Consistent marginals for the XZ chain in a field

Each site n ∈ ℤ has a spin ½, with Pauli matrices Xₙ, Yₙ, Zₙ, and

H = Σₙ [−XₙXₙ₊₁ − ZₙZₙ₊₁ − 0.5 Zₙ].

Bound the ground-state energy per site, e, by requiring a cluster's density matrix to look translation invariant.

Gaps and percentages come from the printed, rounded numbers.

On sites 1, 2, 3, sharing each term equally among its copies gives

K = −(1/2) (X₁X₂ + X₂X₃ + Z₁Z₂ + Z₂Z₃) − (1/6) (Z₁ + Z₂ + Z₃),

whose translates add up to H. The sectors of K begin at −1.7812 for even parity of the number of steps down from all spins up and −7/6 for odd. The lowest is a root of 72λ³ + 12λ² − 202λ + 9. So e ≥ −1.7812 (bounds are verified and rounded outwards). Averaged over translations, the true state has the same reduced density matrix (marginal) on sites 1, 2 and on 2, 3, and minimizing ⟨K⟩ under that condition raises the bound to −1.7153. To see what matters, each row below requires one more operator to have the same mean on all its copies in the cluster. Each was picked for its gain and simplicity, from up to 13 tried at that step.

operator | copies' means in the previous optimal density matrix | e ≥ | part of the full gain so far
Zₙ | 0.85, 0.73, 0.85 | −1.7153 | 100%

The multipliers of these conditions add terms that cancel between translates. Rounded, they give the certificate

K′ = −0.5 X₁X₂ − 0.5 X₂X₃ − 0.5 Z₁Z₂ − 0.5 Z₂Z₃ + 0.25 Z₁ − Z₂ + 0.25 Z₃.

On ↑↑↑, ↑↓↓, ↓↑↓, ↓↓↑ the matrix is [[−1.5, −0.5, 0, −0.5], [−0.5, 1, −0.5, 0], [0, −0.5, −0.5, −0.5], [−0.5, 0, −0.5, 1]]. The sectors of K′ begin at −1.71683 for even parity and −1.584 for odd. The lowest is a root of 4λ³ + 4λ² − 9λ − 7. So e ≥ −1.7169. The last row's −1.7153 uses the multipliers before rounding, in a separate certificate.

On sites 1…4, equal shares give −1.7523, and equal marginals on 1, 2, 3 and on 2, 3, 4 give −1.6927.

operator | copies' means in the previous optimal density matrix | e ≥ | part of the full gain so far
ZₙZₙ₊₁ | 0.93, 0.72, 0.93 | −1.7190 | 56%
XₙXₙ₊₁ | 0.41, 0.51, 0.41 | −1.6927 | 100%

Rounded, the multipliers of these conditions give

K″ = −0.5 X₁X₂ − 0.5 X₃X₄ + 0.08 Z₁Z₂ − 1.16 Z₂Z₃ + 0.08 Z₃Z₄ − 0.12 Z₁ − 0.13 Z₂ − 0.13 Z₃ − 0.12 Z₄.

The sectors of K″ begin at −1.6928 for even parity and −1.655 for odd. The lowest is a root of 100λ³ + 68λ² − 289λ − 199. So e ≥ −1.6928. The last row's −1.6927 uses the multipliers before rounding, in a separate certificate.

Matrix-product states of bond dimension χ give e ≤ −1.6669 (χ = 2) and −1.6686 (χ = 4 to 32). The best product state found has −1.5000, so the correlation energy is about 0.1686. The table's three lower bounds impose no condition, equal means for the terms of H, and equal marginals. The gap from the third to −1.6686 is given relative to the correlation energy.

cluster | states | no condition | terms of H | marginals | gap | time
1, 2 | 4 | −2.119 | −2.119 | −2.119 | 267% | 0.02 s
1, 2, 3 | 8 | −1.7812 | −1.7153 | −1.7153 | 28% | 0.04 s
1…4 | 16 | −1.7523 | −1.6927 | −1.6927 | 14% | 0.03 s
1…5 | 32 | −1.726 | −1.6758 | −1.6756 | 4.2% | 0.04 s
1…6 | 64 | −1.715 | −1.6721 | −1.6719 | 2.0% | 0.07 s
1…7 | 128 | −1.706 | −1.6703 | −1.6700 | 0.83% | 0.5 s

Hence −1.6700 ≤ e ≤ −1.6686. The lower bound comes from the marginals on sites 1…7, by a separate certificate that is not printed. On sites 1…7, operators outside H close 18% of the gap left at −1.6703.

uncertified mean | optimum on 3 spins | on 7 | trial state
XₙXₙ₊₁ | 0.459 | 0.350 | 0.342
ZₙZₙ₊₁ | 0.837 | 0.881 | 0.886
Zₙ | 0.837 | 0.878 | 0.883

The optimum has entropy under 0.01 bits on sites 1, 2, 3 but 0.41 on 1, 2, a drop that no translation-invariant state can have. On 1…7 the drop is 0.33 bits.

With coefficient g on O = Zₙ, equal marginals within sites 1…6 and freshly optimized trial states with χ ≤ 16 give:

g | e ≥ | e ≤ | product state | gap | ⟨O⟩ at the optimum | in the trial state
−0.25 | −1.4642 | −1.4547 | −1.2500 | 4.6% | 0.769 | 0.819
−0.5 | −1.6719 | −1.6686 | −1.5000 | 2.0% | 0.872 | 0.883
−0.75 | −1.8954 | −1.8939 | −1.7500 | 1.0% | 0.912 | 0.916
−1 | −2.12645 | −2.12568 | −2.00000 | 0.61% | 0.935 | 0.936
−1.5 | −2.60064 | −2.60037 | −2.50000 | 0.27% | 0.959 | 0.960